A bulk exciton with Rashba coupling in both bands

In effective atomic units, H = ½p² + ½(σ_xp_y − σ_yp_x) + 0.1(τ_xp_y − τ_yp_x) − 1/r describes the relative motion at zero total momentum, with Pauli matrices σ and τ for the two carriers and no exchange. Enclose E, the lowest level with J_z = L_z + (σ_z + τ_z)/2 = 0, odd parity under x → −x combined with σ_xτ_x and even parity in z, in the 3D continuum.

Bounds are rounded outwards (lower ones down, upper ones up), and each ε up to which W ≥ 0 is proved is rounded down. Gaps and percentages come from the printed numbers.

The mirror parity makes the two helicities opposite, so the couplings subtract. Without the attraction, H₀ has in this sector the lowest band ½p² − √((0.4p_y)² + (0.4p_x)²). Its minimum is at |p| = 0.4, where the energy is E₀ = −0.4²/2 = −0.08. Below, a label (m, spin) stands for its normalized projection on the mirror sector, so that m = 0 with ↑↓ has the spinor (|↑↓⟩ − |↓↑⟩)/√2.

Absorbing the coupling into a matrix gauge field costs at most (0.36 + 0.36)/2, so the diamagnetic inequality gives E ≥ −0.5 − 0.36 = −0.86. Giving 0.355p² to the attraction puts its lowest level in this sector, n = 1, at −0.5/0.71. Then the band of H₀ − 0.355p² starts at −0.4²/0.58 = −8/29. Together, E ≥ −0.9801. From above, the trial function e^(−λr) with nℓ, m, spin = 1s, 0, ↑↓ has ⟨H⟩ = 0.5λ² − λ, and λ = 1 gives E ≤ −0.5.

To prove E ≥ ε, show that H − ε has no negative eigenvalue. For a share t of the kinetic energy, write H − ε = [t(p² + λ²)/2 − 1/r] + W. The bracket is diagonal in the Sturmians, which are Coulomb functions with the common exponent λ and ⟨1/r⟩ = 1. Its entries are tλn − 1, with n = radial nodes + ℓ + 1, so only the first few are negative. If W ≥ 0, then W ≥ WP(PWP)⁻¹PW for any projector P (Aronszajn), and with P on a few Sturmians that leaves a finite matrix. For one function φ, with w = ⟨s, Wφ⟩ on each Sturmian s, the determinant changes sign, so that one negative eigenvalue is lifted, if ⟨φ, Wφ⟩ + Σw²/(tλn − 1) < 0. Sturmians left out of a table have w = 0.

Take t = 0.64, λ = 1.2 and ε = −0.687. Then the band of H₀ − 0.32p² starts at −0.4²/0.72 = −2/9. That is at least ε + tλ²/2 = −0.2262, so W ≥ 0. For the single Sturmian φ with nℓ, m, spin = 1s, 0, ↑↓,
  Wφ = [0.432/r − 0.033 + ½(σ_xp_y − σ_yp_x) + 0.1(τ_xp_y − τ_yp_x)]φ.
The table has each operator's element between s and φ at λ = 1. By scaling, w is their sum with the weights −0.033/1.2 = −0.0275, 0.5 and 0.1, plus 0.432 for s = φ.
s (nℓ, m, spin) | overlap | σ_xp_y − σ_yp_x | τ_xp_y − τ_yp_x | w | tλn − 1 | w²/(tλn − 1)
1s, 0, ↑↓ | 1 | 0 | 0 | 0.4045 | −0.232 | −0.7053
2s, 0, ↑↓ | −√2/2 | 0 | 0 | 0.01945 | 0.536 | 7.1e-4
2p, 1, ↓↓ | 0 | −1 | 1 | −0.4000 | 0.536 | 0.2985
The last column and ⟨φ, Wφ⟩ = 0.4045 add up to −0.0016 < 0. That lifts the bracket's only negative entry, so E ≥ −0.687.

A mixture φ = Σ c·s does better, at t = 0.66, λ = 1.1 and ε = −0.646. Then the band of H₀ − 0.33p² starts at −0.4²/0.68 = −4/17. That covers ε + tλ²/2 = −0.2467. With ⟨X⟩ for ⟨s, Xφ⟩ at λ = 1.1,
  w = ⟨s, Wφ⟩ = 0.374·n·c + 0.041⟨1⟩ + 0.5⟨σ_xp_y − σ_yp_x⟩ + 0.1⟨τ_xp_y − τ_yp_x⟩.
s (nℓ, m, spin) | c | ⟨1⟩ | ⟨σ_xp_y − σ_yp_x⟩ | ⟨τ_xp_y − τ_yp_x⟩ | w | tλn − 1 | w²/(tλn − 1)
1s, 0, ↑↓ | 20 | 18.18 | −7.000 | 7.000 | 5.425 | −0.274 | −107.4
2s, 0, ↑↓ | 0 | −11.743 | 0 | 0 | −0.4815 | 0.452 | 0.51
2p, 1, ↓↓ | 7 | 12.727 | −21.394 | 21.394 | −2.800 | 0.452 | 17.35
3s, 0, ↑↓ | −1 | −2.7273 | 4.0415 | −4.0415 | 0.3828 | 1.178 | 0.12
3p, 1, ↓↓ | 0 | −6.364 | 0 | 0 | −0.2609 | 1.178 | 0.058
3d, 0, ↑↓ | 1 | 2.727 | −5.715 | 5.715 | −1.052 | 1.178 | 0.9395
4s, 0, ↑↓ | 0 | 1.5746 | 0 | 0 | 0.06456 | 1.904 | 0.0022
4p, 1, ↓↓ | 0 | 0 | 2.084 | −2.084 | 0.8336 | 1.904 | 0.36
4d, 0, ↑↓ | 0 | −1.1134 | 0 | 0 | −0.04565 | 1.904 | 0.0011
4f, 1, ↓↓ | 0 | 0 | −1.8974 | 1.8974 | −0.7590 | 1.904 | 0.30
Here Σ cw = 87.47 and the last column sums to −87.76. Their total is negative, so E ≥ −0.646.

Now P takes all Sturmians with n ≤ N. The upper bound is Rayleigh–Ritz's in the same shells, with its own λ, and both are checked in interval arithmetic.
N | functions | λ | t | lower | upper | gap/binding | seconds, given λ
1 | 1 | 1.2 | 0.64 | −0.687 | −0.50 | 0.33 | 0.007
2 | 3 | 1.1 | 0.668 | −0.6458 | −0.6355 | 0.018 | 0.009
3 | 6 | 1.1 | 0.666 | −0.64297 | −0.64221 | 0.0014 | 0.009
5 | 15 | 1.1 | 0.666 | −0.64280573 | −0.6428038 | 3.4e-6 | 0.01
7 | 28 | 1.1 | 0.66 | −0.6428053712 | −0.6428053673 | 6.9e-9 | 0.009
The binding energy obeys 0.5628053673 ≤ E₀ − E ≤ 0.5628053712, and relative gaps use its lower end. The earlier lower bounds fall short of the best upper one by 39% (diamagnetic inequality), 60% (shared kinetic energy), 7.9% (one-function projection) and 0.57% (mixture).

Perturbation theory from −1/2 adds −0.16 (ℓ = 1) at second order. Its total, −0.6600, is below the best lower bound by 3.1% of the binding energy.

At N = 3 and λ = 1.1, a small t leaves more Sturmians with tλn < 1, and a large t makes W ≥ 0 fail sooner:
t | 1/(tλ) | W ≥ 0 is proved up to ε = | lower
0.07 | 13.0 | −0.1284 | none found
0.2 | 4.55 | −0.2210 | none found
0.4 | 2.27 | −0.3754 | −0.6445
0.666 | 1.37 | −0.6425 | −0.64297
0.83 | 1.10 | −0.9728 | −0.973

The best Ritz function's moments (uncertified), with the first trial's in brackets, are ⟨1/r⟩ ≈ 1.02 (1.00), ⟨r⟩ ≈ 1.45 (1.50), ⟨σ_xp_y − σ_yp_x⟩ ≈ −0.654 (0), ⟨τ_xp_y − τ_yp_x⟩ ≈ 0.654 (0) and ⟨σ·τ⟩ ≈ −2.27 (−3.00). The weights of ℓ = 0, 1 and 2 are 0.8122, 0.1815 and 0.0059, with the rest at higher ℓ.

Varying a factor on the coupling:
factor | E₀ | binding at least | at most
0.3 | −0.0072 | 0.50700 | 0.50701
0.7 | −0.0392 | 0.53427 | 0.53428
1 | −0.08 | 0.56280 | 0.56281
1.4 | −0.1568 | 0.60536 | 0.60537

The sector's lowest level of H + g(σ_xp_y − σ_yp_x) is concave in g, and its slope is the mean ⟨σ_xp_y − σ_yp_x⟩. So the chords between lower bounds at ±g and E ≤ −0.6428053673 enclose that mean.
g | lower at g | lower at −g | mean ≥ | ≤
0.1 | −0.7140871975 | −0.5836900273 | −0.72 | −0.59
0.01 | −0.6494106776 | −0.6363212015 | −0.661 | −0.648
0.002 | −0.6441167895 | −0.6414987983 | −0.6558 | −0.6532